BN¹¹⁺ at a bond length of 0.6: a moment bootstrap for the energy, and which identities to add

An electron moves around two fixed nuclei on the z axis: A, of charge 7, at z = −0.3, and B, of charge 5, at z = 0.3. Its distances are a from A and b from B. E is the ground-state energy. In atomic units, without the constant Coulomb energy between A and B,
  H = −∇²/2 + V, with V = −7/a − 5/b.
A large variational calculation gives E ≈ −33.1704 (computed), and the continuum starts at 0. The task is to prove a lower bound without a basis set.

The configurations are |a − b| ≤ 0.6 ≤ a + b. Let c = (a² + b² − 0.36)/(2ab), the cosine of the angle between the directions to A and B. The lowest state is unique and has no nodes, so it is a function of a and b. With Δ = ∇²,
  |∇a|² = 1, |∇b|² = 1, ∇a·∇b = c, Δa = 2/a, Δb = 2/b.

Let ψ be the lowest state, ⟨X⟩ the mean of X with weight |ψ|², and g = ∇ ln ψ. For any function f, ⟨f(H − E)⟩ = 0, which after integrating by parts reads
  ⟨f|g|²/2 + f(V − E) − Δf/4⟩ = 0.
For any vector field Y, integrating by parts gives
  ⟨Y·g + div Y/2⟩ = 0,
where div(h∇v) = ∇h·∇v + hΔv. Here Y and ∇f must stay bounded near the charges, have no jumps, and grow at most like a power, so that no boundary term is left. The bootstrap keeps a few of these identities, forgets that they come from a wave function, and allows any probability distribution of the configuration and of g that satisfies them. The bound is the lowest energy of any allowed distribution. An identity that this distribution already satisfies can't improve it alone. One that it violates may not either, if other distributions tie with it. To prove a bound, add the identities with multipliers, so that f and Y become sums. Completing the square in g gives
  ⟨f(V − E) − Δf/4 + div Y/2 − |Y|²/(2f)⟩ ≤ 0, provided that f ≥ 0.
So if the function in these brackets is nowhere negative with E₀ in place of E, then (E − E₀)⟨f⟩ ≥ 0, and E ≥ E₀. “Proved” means that this was verified rigorously for all configurations by Bernstein subdivision. Proved bounds are rounded down, and the gaps and their percentages come from the bounds and E as printed. Limits are for ε → 0⁺, and a vanishing probability can still add to a mean that is large there. The distributions are rounded, so they meet even the kept identities only to within about 3% of their terms.

Each round scans a list of 28 simple identities for single additions, taking each f with its matching Y. It also looks for groups, by adding all the identities up to some degree and, if they gain, dropping the least useful in turn. It sets aside additions that gain too little, are numerically doubtful, or would bring more than 6 new identities or 17 in all. Of the rest it keeps the one with the largest estimate of ln(old gap/new gap)/(n + 1), even if another has a better bound. Here n is the number of identities added, and the gap is to the computed E. Any other additions shown are picked afterwards, and only if their bounds are worse and don't nearly tie. The tests on the distributions also come afterwards, and play no part in the choice.

Start with (1), (2) and (3):
  (1) f = 1: ⟨|g|²⟩/2 − 7⟨1/a⟩ − 5⟨1/b⟩ − E = 0.
  (2) Y = ∇a: ⟨∇a·g⟩ + ⟨1/a⟩ = 0.
  (3) Y = ∇b: ⟨∇b·g⟩ + ⟨1/b⟩ = 0.
With f = 1 and Y = 7∇a + 5∇b, E ≥ −72 is proved, which leaves a gap of 39 to the computed E.
The allowed distribution with the lowest energy is about this one (computed), which no wave function has:
  probability 1 at a = 0.2, b = 0.8 (on the axis, on the side of A), with g = −7∇a − 5∇b
  probability 11ε at a = 0.6 + ε, b = ε (at B), with g = −7∇a − 5∇b
  probability 7ε at a = ε, b = 0.6 + ε (at A), with g = −7∇a − 5∇b

Round 1. Some of the candidate identities, tested on this distribution with E = −72:
  (4) f = a³: ⟨a³|g|²⟩/2 − 3⟨a⟩ − 5⟨a³/b⟩ − 7⟨a²⟩ − E⟨a³⟩ = 0.
    Here the left side is 0.6 − 0.6 − 11.9 − 0.3 + 0.6 ≈ −11.6.
  (5) Y = a³∇a: ⟨a³∇a·g⟩ + 5⟨a²⟩/2 = 0.
    Here the left side is −0.096 + 0.100 ≈ 0.004.
  (6) Y = a³∇b: ⟨a³∇b·g⟩ + ⟨a³/b⟩ + 3⟨a²c⟩/2 = 0.
    Here the left side is −0.10 + 2.39 + 0.06 ≈ 2.35.
  (7) f = a: ⟨a|g|²⟩/2 − ⟨1/a⟩/2 − 7 − 5⟨a/b⟩ − E⟨a⟩ = 0.
    Here the left side is 14.4 − 6.0 − 7.0 − 34.3 + 14.4 ≈ −18.5.
  (8) Y = a∇a: ⟨a∇a·g⟩ + 3/2 = 0.
    Here the left side is −2.40 + 1.50 ≈ −0.90.
  (9) Y = a∇b: ⟨a∇b·g⟩ + ⟨a/b⟩ + ⟨c⟩/2 = 0.
    Here the left side is −2.40 + 6.85 + 0.50 ≈ 4.95.
  (10) f = ab: ⟨ab|g|²⟩/2 − ⟨a/b⟩/2 − ⟨b/a⟩/2 − 5⟨a⟩ − 7⟨b⟩ − ⟨c⟩/2 − E⟨ab⟩ = 0.
    Here the left side is 11.5 − 3.4 − 4.1 − 1.0 − 5.6 − 0.5 + 11.5 ≈ 8.4.
  (11) Y = ab∇a: ⟨ab∇a·g⟩ + 3⟨b⟩/2 + ⟨ac⟩/2 = 0.
    Here the left side is −1.92 + 1.20 + 0.10 ≈ −0.62.
  (12) Y = ab∇b: ⟨ab∇b·g⟩ + 3⟨a⟩/2 + ⟨bc⟩/2 = 0.
    Here the left side is −1.92 + 0.30 + 0.40 ≈ −1.22.
  (13) f = b: ⟨b|g|²⟩/2 − ⟨1/b⟩/2 − 5 − 7⟨b/a⟩ − E⟨b⟩ = 0.
    Here the left side is 57.6 − 6.1 − 5.0 − 57.4 + 57.6 ≈ 46.7.
  (14) Y = b∇a: ⟨b∇a·g⟩ + ⟨b/a⟩ + ⟨c⟩/2 = 0.
    Here the left side is −9.60 + 8.20 + 0.50 ≈ −0.90.
  (15) Y = b∇b: ⟨b∇b·g⟩ + 3/2 = 0.
    Here the left side is −9.60 + 1.50 ≈ −8.10.
Adding identities to those kept so far would give (computed):
  (4), (5) and (6): E ≥ −35
  (7), (8) and (9): E ≥ −38
  (10), (11) and (12): no gain (meaning under about 1% of what is left to gain)
  (13), (14) and (15): E ≥ −36
Keep (4), (5) and (6). Leaving one of them out would give, for example (computed):
  (4) and (5) alone: no gain
  (4) and (6) alone: E ≥ −36
With f = 1 + 3.15a³ and Y = (7.03 − 13a³)∇a + (0.48 + 39.4a³)∇b, E ≥ −35.3 is proved, which leaves a gap of 2.1.
The allowed distribution with the lowest energy is about this one (computed), which no wave function has:
  probability 0.578 at a = 0.121, b = 0.721 (on the axis, on the side of A), with g = −6.97∇a − 0.55∇b
  probability 0.36 at a = 0.27, b = 0.33 (between A and B, on the side of A), with g = −6.38∇a − 1.2∇b
  probability 0.054 at a = 0.525, b = 0.075 (between A and B, on the side of B), with g = −3.54∇a − 4.25∇b
  probability 0.008 at a = 1, b = 1 (in the midplane), with g = 1.4∇a − 9.61∇b
  probability 0.0065ε³ at a = 1/ε, b = 1/ε + 0.6 (far away, on the axis, on the side of A), with g = 4.13∇a − 12.5∇b

Round 2. Some of the candidate identities, tested on this distribution with E = −35.3:
  (13) as above.
    Here the left side is 13.7 − 1.3 − 5.0 − 27.3 + 19.3 ≈ −0.6.
  (14) as above.
    Here the left side is −3.80 + 3.90 + 0.09 ≈ 0.19.
  (15) as above.
    Here the left side is −2.59 + 1.50 ≈ −1.09.
  (9) as above.
    Here the left side is −0.110 + 0.778 + 0.085 ≈ 0.753.
Adding identities to those kept so far would give (computed):
  (13), (14) and (15): E ≥ −34.22
  (9) and (13): E ≥ −33.85
  (15): E ≥ −34.61
Keep (9) and (13). Leaving one of them out would give, for example (computed):
  (13) alone: no gain
  (9) alone: E ≥ −34.81
With f = 1 + 0.26b + 2.24a³ and Y = (8.092 − 9a³)∇a + (0.132 + 3.4a + 25a³)∇b, E ≥ −33.87 is proved, which leaves a gap of 0.70.
The allowed distribution with the lowest energy is about this one (computed), which no wave function has:
  probability 0.794 at a = 0.266, b = 0.631 (on the side of A), with g = −6.57∇a − 1.2∇b
  probability 0.15 at a = 0.22, b = 0.38 (between A and B, on the side of A), with g = −7.12∇a − ∇b
  probability 0.054 at a = 0.72, b = 0.45 (on the side of B), with g = −2.42∇a − 6.1∇b
  probability 0.002 at a = 0.595, b = 0.005 (between A and B, on the side of B), with g = −4.21∇a − 5.04∇b
  probability 3ε at a = ε, b = 0.6 + ε (at A), with g = −7∇a − 0.11∇b

Round 3. Some of the candidate identities, tested on this distribution with E = −33.87:
  (8) as above.
    Here the left side is −1.90 + 1.50 ≈ −0.40.
  (16) Y = b²∇a: ⟨b²∇a·g⟩ + ⟨b²/a⟩ + ⟨bc⟩ = 0.
    Here the left side is −2.40 + 2.38 + 0.12 ≈ 0.10.
  (7) as above.
    Here the left side is 7.03 − 3.37 − 7.00 − 3.73 + 9.63 ≈ 2.56.
  (14) as above.
    Here the left side is −3.98 + 3.98 + 0.07 ≈ 0.07.
Adding identities to those kept so far would give (computed):
  (8): E ≥ −33.72
  (16): E ≥ −33.81
  (7) and (8): E ≥ −33.69
  (8) and (14): E ≥ −33.54
  (14): E ≥ −33.68
Keep (8) and (14). With f = 1 + 1.445b + 2.3a³ and Y = (7.072 − a + 10b − 6a³)∇a + (1.016 + 4a + 24.7a³)∇b, E ≥ −33.55 is proved, which leaves a gap of 0.38.
The allowed distribution with the lowest energy is about this one (computed), which no wave function has:
  probability 0.342 at a = 0.18, b = 0.44 (on the side of A), with g = −6.83∇a − 1.1∇b
  probability 0.29 at a = 0.28, b = 0.88 (on the axis, on the side of A), with g = −6.66∇a − 1.2∇b
  probability 0.16 at a = 0.055, b = 0.655 (on the axis, on the side of A), with g = −6.97∇a − 0.64∇b
  probability 0.12 at a = 0.611, b = 0.164 (on the side of B), with g = −3.82∇a − 5.16∇b
  probability 0.088 at a = 0.18, b = 0.46 (on the side of A), with g = −6.83∇a − 1.1∇b

Round 4. Some of the candidate identities, tested on this distribution with E = −33.55:
  (12) as above.
    Here the left side is −0.523 + 0.361 + 0.104 ≈ −0.058.
  (17) f = a²b: ⟨a²b|g|²⟩/2 − ⟨a²/b⟩/2 − 3⟨b⟩/2 − 5⟨a²⟩ − 7⟨ab⟩ − ⟨ac⟩ − E⟨a²b⟩ = 0.
    Here the left side is 0.92 − 0.17 − 0.86 − 0.41 − 0.87 − 0.04 + 1.14 ≈ −0.29.
  (18) Y = a²b∇b: ⟨a²b∇b·g⟩ + 3⟨a²⟩/2 + ⟨abc⟩ = 0.
    Here the left side is −0.176 + 0.123 + 0.052 ≈ −0.001.
  (19) f = b²: ⟨b²|g|²⟩/2 − 3/2 − 7⟨b²/a⟩ − 5⟨b⟩ − E⟨b²⟩ = 0.
    Here the left side is 10.5 − 1.5 − 17.7 − 2.9 + 12.8 ≈ 1.2.
  (16) as above.
    Here the left side is −2.81 + 2.53 + 0.21 ≈ −0.07.
  (20) Y = b²∇b: ⟨b²∇b·g⟩ + 2⟨b⟩ = 0.
    Here the left side is −1.93 + 1.14 ≈ −0.79.
  (21) Y = a²b∇a: ⟨a²b∇a·g⟩ + 2⟨ab⟩ + ⟨a²c⟩/2 = 0.
    Here the left side is −0.232 + 0.247 + 0.010 ≈ 0.025.
  (7) as above.
    Here the left side is 5.94 − 3.27 − 7.00 − 3.64 + 8.08 ≈ 0.11.
Adding identities to those kept so far would give (computed):
  (12): E ≥ −33.51
  (16), (19) and (20): E ≥ −33.50
  (17), (18) and (21): E ≥ −33.35
  (7): no gain
Keep (17), (18) and (21). Leaving one of them out would give, for example (computed):
  (17) and (18) alone: E ≥ −33.36
  (17) and (21) alone: E ≥ −33.52
With f = 1 + 1.26b + 2.265a³ − 2a²b and Y = (6.944 − 2.9a + 9b − 0.2a³ − 5a²b)∇a + (0.933 + 4.65a + 19.8a³ − 13a²b)∇b, E ≥ −33.362 is proved, which leaves a gap of 0.19.

Round 5. Adding identities to those kept so far would give (computed):
  (16): E ≥ −33.324
  (7): no gain
  (11): no gain
  (20): no gain
Keep (16). With f = 1 + 0.734b + 2.01a³ − 1.7a²b and Y = (7.21 − 2.9a + 4b + 1.5b² − 2a³ − 0.6a²b)∇a + (0.67 + 4a + 21a³ − 17a²b)∇b, E ≥ −33.329 is proved, which leaves a gap of 0.16.
One more round was tried, but did not end in a better proved bound.

With 14 identities, the gap is 0.41% of the first one, and 0.48% of the binding energy.